Two-dimensional He₂³⁺ at a bond length of 0.8: a lower bound from the local energy, built term by term

An electron moves in the xz plane around two fixed nuclei on the z axis: A, of charge 2, at z = −0.4, and B, of charge 2, at z = 0.4. Its distances are a from A and b from B. E is the ground-state energy. In atomic units, without the constant Coulomb energy between A and B,
  H = −∇²/2 + V, with V = −2/a − 2/b.
A large variational calculation gives E ≈ −11.47869 (computed), and the continuum starts at 0. The task is to prove a lower bound without a basis set.

The configurations are |a − b| ≤ 0.8 ≤ a + b. Let c = (a² + b² − 0.64)/(2ab), the cosine of the angle between the directions to A and B. The lowest state is unique and has no nodes, so it is a function of a and b that is symmetric in a and b. With Δ = ∇²,
  |∇a|² = 1, |∇b|² = 1, ∇a·∇b = c, Δa = 1/a, Δb = 1/b.

The local energy of φ = exp(−S) is
  W = Hφ/φ = V + ΔS/2 − |∇S|²/2.
For any state ψ of this form, integration by parts gives ⟨ψ|H − W|ψ⟩ = ∫|∇ψ − ψ∇φ/φ|²/2 ≥ 0, so E ≥ inf W (Barta's inequality). Here S must be finite inside the region. It may have cusps, but no kink across a line, which would add a delta function to W. W is concave in the coefficients of S, so optimizing them is a convex problem with one constraint for each configuration, and only a few constraints are active. Adding a multiple of f to S changes W at the rate Δf/2 − ∇S·∇f. It can raise the best bound by at most its coefficient times the sum of these rates, weighted by the active constraints' Lagrange multipliers. Limits are for ε → 0⁺. Where W diverges, the constraint is that its leading coefficient is not negative, and the rates are those of that coefficient. The rates use the printed coefficients. Multipliers and optimized values are only computed. The multipliers add up to 1, apart from those where W diverges, and negligible ones are left out. “Proved” means that W ≥ the bound, with its denominators cleared, was verified rigorously for all configurations by Bernstein subdivision. Proved bounds are rounded down, and the gaps and their percentages come from the bounds and E as printed.

Start with S = α(a + b), for which
  W = (α − 4)/(2a) + (α − 4)/(2b) − α² − α²c.
With α = 4, E ≥ −32 is proved, which leaves a gap of 21 to the computed E.
At the optimum, the active constraints are:
  (1) a = 1, b = 0.2 (on the axis, on the side of B): W = −2α² + 3α − 12, multiplier 1
  (2) a = 0.8 + ε, b = ε (at B): εW → α/2 − 2, multiplier 26
Constraint (1) lies on a = 0.8 + b, where
  W = (α − 4)/(2b) − 2α² + 5(α − 4)/(2(4 + 5b)).

Each new term comes from a scan of simple ones, with constants sized from the variational wave function. Every candidate in turn is added, with all the coefficients roughly optimized, and one is picked by how much of the gap it closes, with a penalty for a long Δf. The other candidates shown are sampled afterwards, favouring those that gain, but leaving out any that beat it or nearly tie. Pairs of the candidates shown are tried too, though some may be skipped. A pair is kept only if it looks clearly better than those tried that include the term picked and have no tiny coefficient. The search also tries dropping a term that it added earlier, or changing any constant in it. These tries are reported only when they are adopted.

Round 1. About 35 candidates are tried for a term βf, including these:
  f = 1/(a + b), Δf = −1/(a(a + b)²) − 1/(b(a + b)²) + 4(1 + c)/(a + b)³.
  f = (a − b)²/(1 + (a − b)²), Δf = 4(8 − 49a² + 98ab − 49b² + 25a⁴ − 100a³b + 150a²b² − 100ab³ + 25b⁴)/(25ab(1 + a² − 2ab + b²)³).
  f = ln(a² + b²), Δf = 64/(25(a² + b²)²).
  f = ln(1 + (a − b)²), Δf = 4(8 − 33a² + 66ab − 33b²)/(25ab(1 + a² − 2ab + b²)²).
One more from the sample is left out, because its weighted sum of rates is unreliable.
With all the coefficients optimized again:
  f | rates at (1), (2) | weighted sum | best β | bound
  1/(a + b) | 11, −0.78 | −9.3 | no gain (meaning under about 1% of what is left to gain)
  (a − b)²/(1 + (a − b)²) | −1.2, −0.30 | −9 | −2.6 | −14.1
  ln(a² + b²) | −17, 0 | −17 | no gain
  ln(1 + (a − b)²) | −2.0, −0.49 | −15 | −1.8 | −11.8
Keep ln(1 + (a − b)²), so that S = α(a + b) + β ln(1 + (a − b)²).
With β = −1.837 and α = 2.23, E ≥ −11.84 is proved, which leaves a gap of 0.36.
At the optimum, the active constraints are:
  (1) a = 0.527, b = 0.394 (on the side of B): multiplier 0.71
  (2) a = 0.86, b = 0.06 (on the axis, on the side of B): W = −2α² + 1150α/129 − 40000β/5289 − 4600/129, multiplier 0.29

Round 2. About 35 candidates are tried for a term γf, including these:
  f = (a − b)², Δf = 8 − 2a/b − 2b/a − 4c.
  f = ln(2 + a) + ln(2 + b), Δf = 1/(a(2 + a)) − 1/(2 + a)² + 1/(b(2 + b)) − 1/(2 + b)².
  f = ab/(0.5 + ab), Δf = 4(2ab − 1)(8 − 25a² − 25b²)/(25ab(1 + 2ab)³).
  f = ab/(3 + a + b), Δf = a/(b(3 + a + b)) + b/(a(3 + a + b)) + 2c/(3 + a + b) − a(3 + 2c)/(3 + a + b)² − b(3 + 2c)/(3 + a + b)² + 4ab(1 + c)/(3 + a + b)³.
  f = ab/(1 + a + b), Δf = a/(b(1 + a + b)) + b/(a(1 + a + b)) + 2c/(1 + a + b) − a(3 + 2c)/(1 + a + b)² − b(3 + 2c)/(1 + a + b)² + 4ab(1 + c)/(1 + a + b)³.
With all the coefficients optimized again:
  f | rates at (1), (2) | weighted sum | best γ | bound
  (a − b)² | 3.3, −12 | −1.1 | −0.23 | −11.63
  ln(2 + a) + ln(2 + b) | −0.19, 0.35 | −0.033 | −0.48 | −11.82
  ab/(0.5 + ab) | −0.90, 4.2 | 0.58 | 0.069 | −11.81
  ab/(3 + a + b) | −0.17, 0.93 | 0.15 | 1.3 | −11.67
  ab/(1 + a + b) | −0.40, 1.7 | 0.21 | 1.4 | −11.73
Keep (a − b)², so that S = α(a + b) + β ln(1 + (a − b)²) + γ(a − b)².
With γ = −0.23, β = −1.487 and α = 2.2, E ≥ −11.628 is proved, which leaves a gap of 0.15.
At the optimum, the active constraints are:
  (1) a = 0.716, b = 0.206 (on the side of B): multiplier 0.73
  (2) a = 0.86, b = 0.06 (on the axis, on the side of B): multiplier 0.27

Round 3. About 30 candidates are tried for a term δf, including these:
  f = ln(a² + b²).
  f = a/(2 + a) + b/(2 + b), Δf = 1/(a(2 + a)) − 3/(2 + a)² + 2a/(2 + a)³ + 1/(b(2 + b)) − 3/(2 + b)² + 2b/(2 + b)³.
  f = a² + b², Δf = 8. It makes ε²W → −8δ² at a = 1/ε + 0.8, b = 1/ε, so δ = 0.
  f = ln(a + b), Δf = 16/(25ab(a + b)²).
  f = (a − b)⁶, Δf = 6(a − b)⁵/a − 6(a − b)⁵/b + 60(1 − c)(a − b)⁴.
One more from the sample is left out, because its weighted sum of rates is unreliable.
With all the coefficients optimized again:
  f | rates at (1), (2) | weighted sum | best δ | bound
  ln(a² + b²) | 2.4, −8.6 | −0.57 | −0.023 | −11.620
  a/(2 + a) + b/(2 + b) | −0.43, 0.61 | −0.15 | −0.53 | −11.563
  ln(a + b) | −0.85, −2.2 | −1.2 | −0.090 | −11.525
  (a − b)⁶ | 3.0, −15 | −1.9 | −0.017 | −11.605
Keep ln(a + b), so that S = α(a + b) + β ln(1 + (a − b)²) + γ(a − b)² + δ ln(a + b).
With δ = −0.09, γ = −0.24, β = −1.4585 and α = 2.306, E ≥ −11.528 is proved, which leaves a gap of 0.049.
At the optimum, the active constraints are:
  (1) a = 0.8, b = 0.3 (on the side of B): multiplier 0.71
  (2) a = 0.655, b = 0.145 (between A and B, on the side of B): multiplier 0.19
  (3) a = 0.95, b = 0.15 (on the axis, on the side of B): multiplier 0.1
  (4) a = 0.8 + ε, b = ε (at B): εW → α/2 − 20β/41 − 4γ/5 + 5δ/8 − 2, multiplier 3.6
Constraint (2) lies on a = 0.4 + 0.5ℓ, b = 0.4 − 0.5ℓ for some ℓ, where
  W = 4γ + 4β/(1 + ℓ²) + 10βℓ/((1 + ℓ²)(4 + 5ℓ)) − 10βℓ/((1 + ℓ²)(4 − 5ℓ)) − 8βℓ²/(1 + ℓ²)² + 5(4α + 5δ − 16)/(4(4 + 5ℓ)) + 10γℓ/(4 + 5ℓ) + 5(4α + 5δ − 16)/(4(4 − 5ℓ)) − 10γℓ/(4 − 5ℓ) − (4γℓ + 4βℓ/(1 + ℓ²))²/2.

Round 4. About 30 candidates are tried for a term ηf, including these:
  f = ab/(0.05 + ab), Δf = 8(20ab − 1)(8 − 25a² − 25b²)/(5ab(1 + 20ab)³).
  f = ln(0.3 + (a − b)²), Δf = 8(24 − 155a² + 310ab − 155b²)/(5ab(3 + 10a² − 20ab + 10b²)²).
  f = 1/(a² + b²), Δf = −8/(a² + b²)² + 8a²/(a² + b²)³ + 8b²/(a² + b²)³ + 16abc/(a² + b²)³.
  f = (a − b)⁶.
  f = ln(a² + b²).
  f = a² + b². It makes ε²W → −8η² at a = 1/ε + 0.8, b = 1/ε, so η = 0.
The rates are left out, because not all their weighted sums are reliable.
With all the coefficients optimized again:
  f | best η | bound
  ab/(0.05 + ab) | 0.00025 | −11.524
  ln(0.3 + (a − b)²) | −0.041 | −11.497
  1/(a² + b²) | no gain
  (a − b)⁶ | −0.016 | −11.504
  ln(a² + b²) | no gain
Keep ln(0.3 + (a − b)²), so that S = α(a + b) + β ln(1 + (a − b)²) + γ(a − b)² + δ ln(a + b) + η ln(0.3 + (a − b)²).
With η = −0.042, δ = −0.09, γ = −0.281, β = −1.3217 and α = 2.302, E ≥ −11.4971 is proved, which leaves a gap of 0.018.

In all, S = 2.302(a + b) − 1.3217 ln(1 + (a − b)²) − 0.281(a − b)² − 0.09 ln(a + b) − 0.042 ln(0.3 + (a − b)²)
gives E ≥ −11.4971. The gap is 0.090% of the first one, and 0.16% of the binding energy. Optimized, all the terms give −11.4969, and leaving out one that was added earlier would give:
  without ln(1 + (a − b)²): −11.78
  without (a − b)²: −11.647
  without ln(a + b): −11.598